How low can the lattice energy of rigid-ion Ca₂PF be, over all crystal structures?

Ions are modelled as classical hard spheres with central point charges: Ca²⁺ of radius 1 Å, P³⁻ of radius 2.1 Å and F⁻ of radius 1.35 Å. Two ions that don't overlap have the energy Z_i Z_j/r, with r in Å, so the unit is e²/(4πε₀ Å), about 14.4 eV. The radii only define a model, which needn't reproduce a real compound. Bound E₀, the infimum of the Ewald energy per formula unit over all periodic arrangements with the composition Ca₂PF, at any density and with any cell.

Bounds are rounded outwards (lower ones down, upper ones up), and the separate crystals' energies up. Gaps come from the printed bounds, as does the final percentage saved, which is rounded up.

Onsager spreads each charge over its ion's surface. By Newton's theorem no pair energy changes, and the total with the self-energies Z²/(2R) is a nonnegative field energy. So E₀ ≥ −(8/1 + 9/2.1 + 1/1.35)/2 ≈ −(8 + 4.2857 + 0.7407)/2 ≥ −6.52. Shells of like sign may overlap, since that only lowers their repulsion. So the cations' shells can grow by δ if the anions' shrink by δ. The best δ solves 8/(1 + δ)² = 9/(2.1 − δ)² + 1/(1.35 − δ)², and δ = 0.39 gives E₀ ≥ −(8/1.39 + 9/1.71 + 1/0.96)/2 ≈ −(5.7554 + 5.2632 + 1.0417)/2 ≥ −6.031.

The contact distances are Ca–Ca 2, Ca–P 3.1, Ca–F 2.35, P–P 4.2, P–F 3.45, F–F 2.7, and the radius ratios are 0.48 and 0.74. Each structure type (or its antitype) below has its free parameters tuned within a range and is shrunk until ions touch. Only the nearest shells are listed.
type | P around Ca | F around Ca | touching, to 0.5% | volume (Å³) | E, at most
γ-LiFeO₂ (c/a = 2.3) | 3 at 3.10, 4 at 5.87 | 2 at 3.10, 1 at 3.95 | Ca–P | 133 | −4.881
α-NaFeO₂ (c/a = 3.8) | 3 at 3.10, 1 at 4.35 | 3 at 3.03, 1 at 4.49 | Ca–P | 111 | −4.858
chalcopyrite (c/a = 1.5) | 2 at 3.10, 2 at 4.36 | 2 at 2.43, 2 at 4.76 | Ca–P | 119 | −4.702
The first is I4₁/amd (origin choice 1) with a = 6.142 and c/a = 2.297, P at (0, 0, 0), F at (0, 0, 1/2), Ca at (0, 0, 0.22). Separate crystals, (1/2) Ca₃P₂ (corundum type, −8.073 each) + (1/2) CaF₂ (fluorite type, −2.144 each), give −5.108, which is lower.
The γ-LiFeO₂ type lies 1.15 above the better smearing bound. No shells overlap in it, so all of that is field energy.

More generally, replace each pair energy by a smooth h_ij(r) that is no larger beyond contact. If the matrix of Fourier transforms ĥ_ij(k) is positive semidefinite, the sum of h over all pairs and self-pairs is a sum of squares over k, so E₀ ≥ −[2h_CaCa(0) + h_PP(0) + h_FF(0)]/2. A semidefinite program takes h_ij as a Gaussian-smoothed pair energy plus a polynomial in r² times a Gaussian, and interval arithmetic verifies it. Its dual is the relaxed optimum, a set of neighbour shells (uncertified, and counted only above 0.02 neighbours) that no crystal need have. Gaps are relative to the best lattice energy found.
method | P touching Ca | F touching Ca | h_CaCa(0), h_PP(0), h_FF(0) | lower bound | gap | seconds (per Gaussian width)
ionic radii | – | – | 4.000, 4.286, 0.741 | −6.52 | 28% | –
shifted radii | – | – | 2.878, 5.263, 1.042 | −6.031 | 18% | –
degree 3 | 4.98 | 3.21 | 2.544, 4.881, 1.048 | −5.509 | 7.9% | 1.0
degree 7 | 4.7 | 2.71 | 2.5463, 4.7620, 0.9635 | −5.410 | 5.9% | 1.5
degree 15 | 4.64 | 2.69 | 2.562, 4.725, 0.951 | −5.400 | 5.7% | 3.2
degree 23 | 4.64 | 2.69 | 2.5614, 4.7248, 0.9507 | −5.400 | 5.7% | 5.3
So −5.400 ≤ E₀ ≤ −5.108.

nearest shells | relaxed optimum | γ-LiFeO₂ type
Ca around Ca | 10.2 at 3.60, 15.5 at 5.52 | 2 at 4.08, 4 at 4.42
P around Ca | 4.64 at 3.10, 10.7 at 5.63 | 3 at 3.10, 4 at 5.87
F around Ca | 2.69 at 2.35, 7.34 at 4.79 | 2 at 3.10, 1 at 3.95
P around P | 6.12 at 4.38, 12.1 at 5.93 | 4 at 4.68, 4 at 6.14
F around P | 6.92 at 3.45, 3.29 at 5.22 | 4 at 4.34, 4 at 4.68
F around F | 0.41 at 2.70, 9.49 at 4.40 | 4 at 4.68, 4 at 6.14
Without the hard cores between like charges, the gap grows by less than a hundredth of itself.

So forming Ca₂PF from the separate crystals above can save at most 5.8% of their lattice energy.